Charge transfer with three strictly correlated electrons on 8 sites of a square lattice

A finite lattice model has three electrons, at most one per site. The sites are A (1,0), B (2,0), C (0,1), D (1,1), E (2,1), F (0,2), G (1,2), H (2,2):

    A B
  C D E
  F G H

The Coulomb pair energy 60/r is rounded to w = 60, 42, 30, 27, 21 at squared distances r² = 1, 2, 4, 5, 8. For 0 ≤ x ≤ 0.7 the mean occupations are ρ = A 0.3, B x, C 0.7 − x, D 0.2 + x, E 0.2, F 0.9 − x, G 0.4, H 0.3. A plan is a mixture of configurations (lists of occupied sites) with these means, and V(x) is the least mean repulsion of any plan.

The pair energies are
   B  C  D  E  F  G  H
A 60 42 60 42 27 30 27
B    27 42 60 21 27 30
C       60 30 60 42 27
D          60 42 60 42
E             27 42 60
F                60 30
G                   60

Lower bounds. For a potential u on the sites, let c be the least of repulsion minus summed u over the 56 configurations. Averaging over a plan gives V(x) ≥ c + Σ u_i ρ_i(x), a line of slope u_B + u_D − u_C − u_F. Each u below is optimal at the stated x, and a configuration that attains c is in brackets.
1. At x = 0, u = (18, 0, 63, 60, 15, 66, 60, 15) has c = 114 − 141 = −27 (ACG) and Σuρ = 152.4 − 69x, so V ≥ 125.4 − 69x.
2. At x = 0.7, u = (33, 18, 21, 72, 42, 0, 24, 9) has c = 162 − 147 = 15 (ADE) and Σuρ = 59.7 + 69x, so V ≥ 74.7 + 69x.
3. Lines 1 and 2 cross at x ≈ 0.37, where u = (18, 0, 18, 51, 18, 3, 27, 9) has c = 114 − 63 = 51 (ACG) and Σuρ = 48 + 30x, so V ≥ 99 + 30x.
4. Lines 1 and 3 cross at x ≈ 0.27, where u = (18, 0, 42, 48, 18, 45, 42, 9) has c = 114 − 102 = 12 (ACG) and Σuρ = 108 − 39x, so V ≥ 120 − 39x.
5. Lines 2 and 3 cross at x ≈ 0.62, where u = (21, 6, 21, 60, 30, 0, 24, 9) has c = 129 − 90 = 39 (ADH) and Σuρ = 51.3 + 45x, so V ≥ 90.3 + 45x.
6. Lines 1 and 4 cross at x = 0.18, where u = (18, 0, 57, 54, 9, 60, 48, 9) has c = 114 − 123 = −9 (ACG) and Σuρ = 133.8 − 63x, so V ≥ 124.8 − 63x.
7. Lines 3 and 4 cross at x ≈ 0.30, where u = (18, 0, 18, 48, 18, 6, 27, 9) has c = 114 − 63 = 51 (ACG) and Σuρ = 50.1 + 24x, so V ≥ 101.1 + 24x.
8. Lines 3 and 5 cross at x = 0.58, where u = (15, 0, 15, 48, 18, 0, 24, 9) has c = 96 − 39 = 57 (ACH) and Σuρ = 40.5 + 33x, so V ≥ 97.5 + 33x.

Upper bounds. At both ends, and wherever the highest line changes, a plan attains it:
x = 0: 0.2 AFG + 0.2 CEF + 0.2 CFH + 0.1 ACG + 0.1 CDF + 0.1 CFG + 0.1 DFH costs 0.2·117 + 0.2·117 + 0.2·117 + 0.1·114 + 0.1·162 + 0.1·162 + 0.1·114 = 125.4.
Lines 1 and 6, x = 0.6/6 = 0.1: 0.2 AFG + 0.2 CEF + 0.2 DFH + 0.1 ACG + 0.1 BCG + 0.1 CDF + 0.1 CFH costs 0.2·117 + 0.2·117 + 0.2·114 + 0.1·114 + 0.1·96 + 0.1·162 + 0.1·117 = 118.5.
Lines 6 and 4, x = 4.8/24 = 0.2: 0.3 DFH + 0.2 ACG + 0.2 CEF + 0.1 AFG + 0.1 BCG + 0.1 BDF costs 0.3·114 + 0.2·114 + 0.2·117 + 0.1·117 + 0.1·96 + 0.1·105 = 112.2.
Lines 4 and 7, x = 18.9/63 = 0.3: 0.3 BDF + 0.2 ACG + 0.2 CEG + 0.2 DFH + 0.1 AFH costs 0.3·105 + 0.2·114 + 0.2·114 + 0.2·114 + 0.1·84 = 108.3.
Lines 7 and 3, x = 2.1/6 = 0.35: 0.3 BDF + 0.25 DFH + 0.15 ACG + 0.1 AEG + 0.1 CEG + 0.05 ACH + 0.05 BCG costs 0.3·105 + 0.25·114 + 0.15·114 + 0.1·114 + 0.1·114 + 0.05·96 + 0.05·96 = 109.5.
Lines 3 and 8, x = 1.5/3 = 0.5: 0.3 BDF + 0.2 AEG + 0.2 BDG + 0.1 ACH + 0.1 CDH + 0.1 DFH costs 0.3·105 + 0.2·114 + 0.2·129 + 0.1·96 + 0.1·129 + 0.1·114 = 114.
Lines 8 and 5, x = 7.2/12 = 0.6: 0.3 BDF + 0.2 AEG + 0.2 BDG + 0.1 ADH + 0.1 BDH + 0.1 CDH costs 0.3·105 + 0.2·114 + 0.2·129 + 0.1·129 + 0.1·114 + 0.1·129 = 117.3.
Lines 5 and 2, x = 15.6/24 = 0.65: 0.25 BDF + 0.25 BDG + 0.15 ADH + 0.15 AEG + 0.15 BDH + 0.05 CDE costs 0.25·105 + 0.25·129 + 0.15·129 + 0.15·114 + 0.15·114 + 0.05·150 = 119.55.
x = 0.7: 0.3 BDG + 0.2 BDF + 0.2 BDH + 0.1 ADE + 0.1 ADH + 0.1 AEG costs 0.3·129 + 0.2·105 + 0.2·114 + 0.1·162 + 0.1·129 + 0.1·114 = 123.
Mixing neighbouring plans attains it in between, so V is exact throughout. Its greatest sag below its end-to-end chord is 16.07, and relative to that the largest gap was 62% with 2 lines, 16% with 3, 4.0% with 4, 3.0% with 5, 1.7% with 6 and 1.5% with 7.

At a kink two potentials are optimal, so their difference stops a combination of counts n from fluctuating:
x | slope | in every optimal plan
0.1 | −69 → −63 | n(AB) − n(G) = 0
0.2 | −63 → −39 | 3n(E) − 2n(DG) − 5n(CF) = −7, and also n(DEG) = 1
0.3 | −39 → 24 | 13n(F) + 8n(C) + 5n(G) = 13, and also n(CF) = 1
0.35 | 24 → 30 | n(D) − n(F) = 0
0.5 | 30 → 33 | n(BEH) = 1
0.6 | 33 → 45 | 2n(DE) + n(ABC) = 3
0.65 | 45 → 69 | n(ABDE) = 2
For any bias b between −39 and 24, V(x) − bx is least at x = 0.3.